Gap of a frustration-free condensate with 3 modes

N bosons with annihilators a, b, c have the Hamiltonian H/N, where H = B₁†B₁ + B₂†B₂ + B₃†B₃ + B₄†B₄ + B₅†B₅ and
B₁ = a² − bc
B₂ = ab − b²
B₃ = ab − bc
B₄ = ac − bc
B₅ = b² − bc
Bound the least nonzero level Δ as N → ∞.

All bounds are rounded outwards (lower ones down, upper ones up). The percentage width comes from the printed bounds.

H is a sum of positive terms hᵢⱼ, one for each pair of particles. On monomials in the creation operators it acts by differentiation, and is an integer matrix. Two particles: H = [[2,0,0,0,−1], [0,2,0,−2,−1], [0,0,1,0,−1], [0,−1,0,4,−1], [−2,−1,−1,−2,4]] on a²,ab,ac,b²,bc; and H = 0 on any other pair. So a pair term has norm at most 5.828.

Upper bounds. A condensate φ on which every B vanishes has zero energy. Move one boson to an eigenvector of the weighted sum of ∇B∇Bᵀ/|φ|². That state is an eigenstate of H/N up to an error of order 1/√N, so each nonzero eigenvalue x is at least Δ. For example, by amplitudes a:b:c,
0:0:1 has [[1,−1,0], [−1,4,0], [0,0,0]], x(x² − 5x + 3) = 0, so Δ ≤ (5 − √13)/2 ≤ 0.69723.
1:1:1 has [[7,−4,−3], [−4,4,0], [−3,0,3]]/3, x(3x² − 14x + 12) = 0, so Δ ≤ (7 − √13)/3 ≤ 1.132.

Lower bounds. H² sums products of pair terms that coincide (≥ 0), share one particle (T) or are disjoint (R ≥ 0). If T + tR ≥ κH for n particles and some fixed t, averaging over the n-subsets of N particles gives T + tR(n − 3)/(N − 3) ≥ κH(N − 2)/(n − 2). For large N the left side is at most H², so Δ ≥ κ/(n − 2). For n = 3, κ is the least generalized eigenvalue away from the zero mode. On the class of connected states on which H acts:
a³,a²b,a²c,ab²,abc,ac²,b³,b²c,bc²: H = [[6,0,0,0,−1,0,0,0,0], [0,6,0,−2,−1,0,0,−2,0], [0,0,4,0,−1,0,0,0,−2], [0,−2,0,8,−1,0,−6,−2,0], [−6,−2,−2,−2,7,0,0,−4,−2], [0,0,0,0,0,2,0,0,−2], [0,0,0,−2,0,0,12,−2,0], [0,−2,0,−2,−2,0,−6,12,−2], [0,0,−2,0,−1,−2,0,−2,8]], T = [[24,0,0,0,−7,0,0,4,2], [0,26,0,−14,−4,0,18,−16,6], [0,0,12,0,−5,2,0,6,−10], [0,−14,0,52,−3,0,−78,−12,6], [−42,−8,−10,−6,40,2,30,−44,−10], [0,0,2,0,1,4,0,2,−10], [0,6,0,−26,5,0,108,−30,4], [12,−16,6,−12,−22,2,−90,112,−22], [6,6,−10,6,−5,−10,12,−22,34]], κ = −0.0001784
That proves nothing.

Lower bounds on Δ as n grows. Knabe's version uses only the n-particle gap ε and the pair term's norm, and the other columns are κ/(n − 2):
n | largest matrix | gap ε of H ≥ | Knabe (ε − 5.828)/(n − 2) | t = 0 | t = 1 | t = 100 | seconds
3 | 9 | 1.572 | none | none | none | none | 0.01
4 | 14 | 1.996 | none | 0.0569 | 0.115 | 0.399 | 0.02
5 | 20 | 2.455 | none | 0.0923 | 0.200 | 0.552 | 0.03
7 | 35 | 3.553 | none | 0.134 | 0.330 | 0.671 | 0.03
10 | 65 | 5.586 | none | 0.167 | 0.478 | 0.6942 | 0.04
15 | 135 | 9.218 | 0.260 | 0.193 | 0.599 | 0.6960 | 0.1
25 | 350 | 16.26 | 0.453 | 0.215 | 0.648 | 0.69656 | 0.8

So 0.69656 ≤ Δ ≤ 0.69723, a width of 0.096% of the upper bound. A worst state (uncertified) at n = 25, t = 100 has mean composition 4:<1:96%, against 0:0:100% for the best condensate above.